Quantum Max Cut on a pentagonal prism with all its sides capped

On 15 qubits, hᵢⱼ = (1 − SWAPᵢⱼ)/2 projects on a singlet. Bound the top eigenvalue λ of Σ hᵢⱼ over the 35 edges 1–2, 1–5, 1–6, 1–11, 1–15, 2–3, 2–7, 2–11, 2–12, 3–4, 3–8, 3–12, 3–13, 4–5, 4–9, 4–13, 4–14, 5–10, 5–14, 5–15, 6–7, 6–10, 6–11, 6–15, 7–8, 7–11, 7–12, 8–9, 8–12, 8–13, 9–10, 9–13, 9–14, 10–14, 10–15.

Bounds are rounded outwards (lower ones down, upper ones up). Percentages come from the printed bounds, and the share of λ that the matching achieves is rounded down.

Any state's score bounds λ from below. A maximum cut, {1,4,8,10…15} | {2,3,5,6,7,9}, misses 1–11, 1–15, 2–3, 2–7, 4–13, 4–14, 6–7, 8–12, 8–13, 10–14, 10–15, and scores 24/2 as a product state. Singlets on the matching 1–15, 2–12, 3–13, 4–14, 5–10, 6–7, 8–9 leave 1/4 on the other edges, and score 7 + 28/4 = 14.

From above, a star of d edges has Σh ≤ (d+1)/2, so the positive parts of 2⟨h⟩ − 1 form a fractional matching. Its dual, yᵢ + yⱼ ≥ 1 with y = 1/2 on every vertex, gives λ ≤ (35 + 7.5)/2 = 21.25.

Squares of Hermitian operators are nonnegative, and expand by h² = h and {hᵢⱼ, hᵢₖ} = (hᵢⱼ + hᵢₖ − hⱼₖ)/2. Images are under the 20 symmetries generated by (2 5)(3 4)(7 10)(8 9)(11 15)(12 14), (1 2)(3 5)(6 7)(8 10)(12 15)(13 14) and (1 6)(2 7)(3 8)(4 9)(5 10).
  (10 − 3(h₁,₂ + h₁,₅) − 5h₁,₆ − 4(h₁,₁₁ + h₁,₁₅))² = 100 − 27(h₁,₂ + h₁,₅) − 40h₁,₆ − 34(h₁,₁₁ + h₁,₁₅) − 4.5h₂,₅ − 7.5(h₂,₆ + h₅,₆) − 6(h₂,₁₁ + h₂,₁₅ + h₅,₁₁ + h₅,₁₅) − 10(h₆,₁₁ + h₆,₁₅) − 8h₁₁,₁₅, weight 3, 10 images
  (3 − 2(h₁,₂ + h₁,₁₁ + h₂,₁₁))² = 9 − 6(h₁,₂ + h₁,₁₁ + h₂,₁₁), weight 17, 10 images
  (3 − 2(h₁,₆ + h₁,₁₁ + h₆,₁₁))² = 9 − 6(h₁,₆ + h₁,₁₁ + h₆,₁₁), weight 2, 10 images
The weighted sum is ≥ 0, with constant 10×3×100 + 10×17×9 + 10×2×9 = 4710. Dropping non-edges, each coefficient of −h should reach 264:
  10 edges like 1–2: 2×3×27 + 17×6 = 264
  1–6, 2–7, 3–8, 4–9, 5–10: 2×3×40 + 2×2×6 = 264
  20 edges like 1–11: 3×34 + 3×6 + 3×10 + 17×6 + 2×6 = 264
So λ ≤ 4710/264 < 17.8410.

Diagonalization certifies 15.9256 ≤ λ ≤ 15.9257. Measured from the lower end, the stars are 33% off and these squares 12%. At level k of a hierarchy, a semidefinite program finds the best sum of squares of degree-k polynomials in Paulis or swaps:
  Pauli level 1 (10 moments): λ ≤ 21.2377, 33% off
  swap level 1 (251 moments, 0.1 s): λ ≤ 16.7748, 5.3% off
  Pauli level 2 (251 moments, 0.3 s): λ ≤ 16.5539, 3.9% off

Uncertified ⟨h⟩ at swap level 1 (in brackets, one of several top eigenstates, symmetrized), for one edge of each symmetry class: 0.47 (0.47) on 1–2, 0.40 (0.51) on 1–6, 0.50 (0.43) on 1–11. The relaxation puts 31.875 on the 105 pairs within {1…15}, where a total spin ≥ 1/2 allows (15 − 1)(15 + 3)/8 = 31.5. That constraint alone gives 16.7085, closing 8% of the gap.

Total spin 15/2 scores 0. For each lower total spin S, the top eigenvalue, and its bound from swap level 1 with ⟨hS²⟩ = S(S+1)⟨h⟩ imposed:
  S = 13/2, irrep [14,1], dimension 15 − 1 = 14: x/2 ≈ 3.809, where x² − 13x + 41 = 0; bound 3.999
  S = 11/2, irrep [13,2], dimension 105 − 15 = 90: 7.275; bound 7.715
  S = 9/2, irrep [12,3], dimension 455 − 105 = 350: 10.221; bound 10.816
  S = 7/2, irrep [11,4], dimension 1365 − 455 = 910: 12.670; bound 13.234
  S = 5/2, irrep [10,5], dimension 3003 − 1365 = 1638: 14.565; bound 15.017
  S = 3/2, irrep [9,6], dimension 5005 − 3003 = 2002: 15.396; bound 16.175
  S = 1/2, irrep [8,7], dimension 6435 − 5005 = 1430: 15.926; bound 16.709
Only S = 1/2 and 3/2 have bounds reaching λ.

By the printed squares alone, the matching achieves 14/17.8410 ≥ 78.4% of λ.